A Robin wall in a linear-plus-quadratic potential

(a) A particle on x > 0, with ψ′(0) = −(1/4)ψ(0), has H = −d²/dx² + V with V = x² − x/2 (ħ²/2m = 1). Enclose its lowest energy E₀.
(b) A particle on x > 0, with ψ′(0) = −(1/2)ψ(0), has H = −d²/dx² + V with V = x² − x/2 (ħ²/2m = 1). Enclose its lowest energy E₀.

Bounds are rounded outwards (lower ones down, upper ones up). Gaps and percentages come from the rounded numbers as printed.

(a) The energy is ∫(ψ′² + Vψ²) − (1/4)ψ(0)². Completing the square with any W gives ∫((ψ′ + Wψ)² + Uψ²), with U = V + W′ − W², plus a boundary term. The boundary term is (W(0) − 1/4)ψ(0)², so W(0) = 1/4 gives E₀ ≥ inf U.

For W = 1/4, U = x² − x/2 − 1/16, and
  U + 1/8 = x² − x/2 + 1/16 = (x − 1/4)² ≥ 0
so E₀ ≥ −1/8 = −0.125.

With W = 1/4 + ax, inf U is largest near a = 0.646. For W = 1/4 + 2x/3, U = x² − x/2 + 2/3 − (4x²/9 + x/3 + 1/16), and
  U − 7/24 = 5x²/9 − 5x/6 + 5/16 = (5/9)(x − 3/4)² ≥ 0
so E₀ ≥ 7/24 > 0.291.

Upper bound. In this form of the energy a trial state needs no condition at 0. Take ψ = (1 + 3x/2)φ with φ = e^(−3x/2), so that ψ′/φ = −9x/4. Averaging over the normalized φ², ⟨xⁿ⁺¹⟩/⟨xⁿ⟩ = (n + 1)/3, so ⟨x⟩ = 1/3, ⟨x²⟩ = 2/9, ⟨x³⟩ = 2/9 and ⟨x⁴⟩ = 8/27. Then
  norm = ⟨9x²/4 + 3x + 1⟩ = 1/2 + 1 + 1 = 5/2
  kinetic = ⟨81x²/16⟩ = 9/8
  potential = ⟨9x⁴/4 + 15x³/8 − x²/2 − x/2⟩ = 2/3 + 5/12 − 1/9 − 1/6 = 29/36
Also ψ(0)²/∫φ² = 3, so E₀ ≤ (9/8 + 29/36 − 3/4)/(5/2) = 17/36 < 0.473.

Take ψ = (1 + 2x + 7x²/2)φ with φ = e^(−5x/2), so that ψ′/φ = −35x²/4 + 2x − 1/2. Averaging over the normalized φ², ⟨xⁿ⁺¹⟩/⟨xⁿ⟩ = (n + 1)/5, so ⟨x⟩ = 1/5, ⟨x²⟩ = 2/25, ⟨x³⟩ = 6/125, ⟨x⁴⟩ = 24/625, ⟨x⁵⟩ = 24/625 and ⟨x⁶⟩ = 144/3125. Then
  norm = ⟨49x⁴/4 + 14x³ + 11x² + 4x + 1⟩ = 294/625 + 84/125 + 22/25 + 4/5 + 1 = 2389/625
  kinetic = ⟨1225x⁴/16 − 35x³ + 51x²/4 − 2x + 1/4⟩ = 147/50 − 42/25 + 51/50 − 2/5 + 1/4 = 213/100
  potential = ⟨49x⁶/4 + 63x⁵/8 + 4x⁴ − 3x³/2 − x² − x/2⟩ = 1764/3125 + 189/625 + 96/625 − 9/125 − 2/25 − 1/10 = 4803/6250
Also ψ(0)²/∫φ² = 5, so E₀ ≤ (213/100 + 4803/6250 − 5/4)/(2389/625) = 10303/23890 < 0.432.

So 0.291 ≤ E₀ ≤ 0.432, a gap of 26% of the height above the sum of min V and the bare contact level (0.546). Numerically (uncertified) E₀ ≈ 0.4214. On the same scale the lower bounds −0.125 and 0.291 miss it by 100% and 24%, and the upper bounds 0.473 and 0.432 by 9.5% and 1.9%.

(b) The energy is ∫(ψ′² + Vψ²) − (1/2)ψ(0)². The boundary term is (W(0) − 1/2)ψ(0)², so W(0) = 1/2 gives E₀ ≥ inf U.

For W = 1/2, U = x² − x/2 − 1/4, and
  U + 5/16 = x² − x/2 + 1/16 = (x − 1/4)² ≥ 0
so E₀ ≥ −5/16 > −0.313.

With W = 1/2 + ax, inf U is largest near a = 0.474. For W = 1/2 + x/2, U = x² − x/2 + 1/2 − (x²/4 + x/2 + 1/4), and
  U + 1/12 = 3x²/4 − x + 1/3 = (3/4)(x − 2/3)² ≥ 0
so E₀ ≥ −1/12 > −0.084.

Upper bound. Take ψ = (1 + 4x/3)φ with φ = e^(−5x/3), so that ψ′/φ = −20x/9 − 1/3. Averaging over the normalized φ², ⟨xⁿ⁺¹⟩/⟨xⁿ⟩ = 3(n + 1)/10, so ⟨x⟩ = 3/10, ⟨x²⟩ = 9/50, ⟨x³⟩ = 81/500 and ⟨x⁴⟩ = 243/1250. Then
  norm = ⟨16x²/9 + 8x/3 + 1⟩ = 8/25 + 4/5 + 1 = 53/25
  kinetic = ⟨400x²/81 + 40x/27 + 1/9⟩ = 8/9 + 4/9 + 1/9 = 13/9
  potential = ⟨16x⁴/9 + 16x³/9 − x²/3 − x/2⟩ = 216/625 + 36/125 − 3/50 − 3/20 = 1059/2500
Also ψ(0)²/∫φ² = 10/3, so E₀ ≤ (13/9 + 1059/2500 − 5/3)/(53/25) = 4531/47700 < 0.095.

So −0.084 ≤ E₀ ≤ 0.095, a gap of 47% of the height above the sum of min V and the bare contact level (0.383). Numerically (uncertified) E₀ ≈ 0.0707. On the same scale the lower bounds −0.313 and −0.084 miss it by 100% and 40%, and the upper by 6.3%.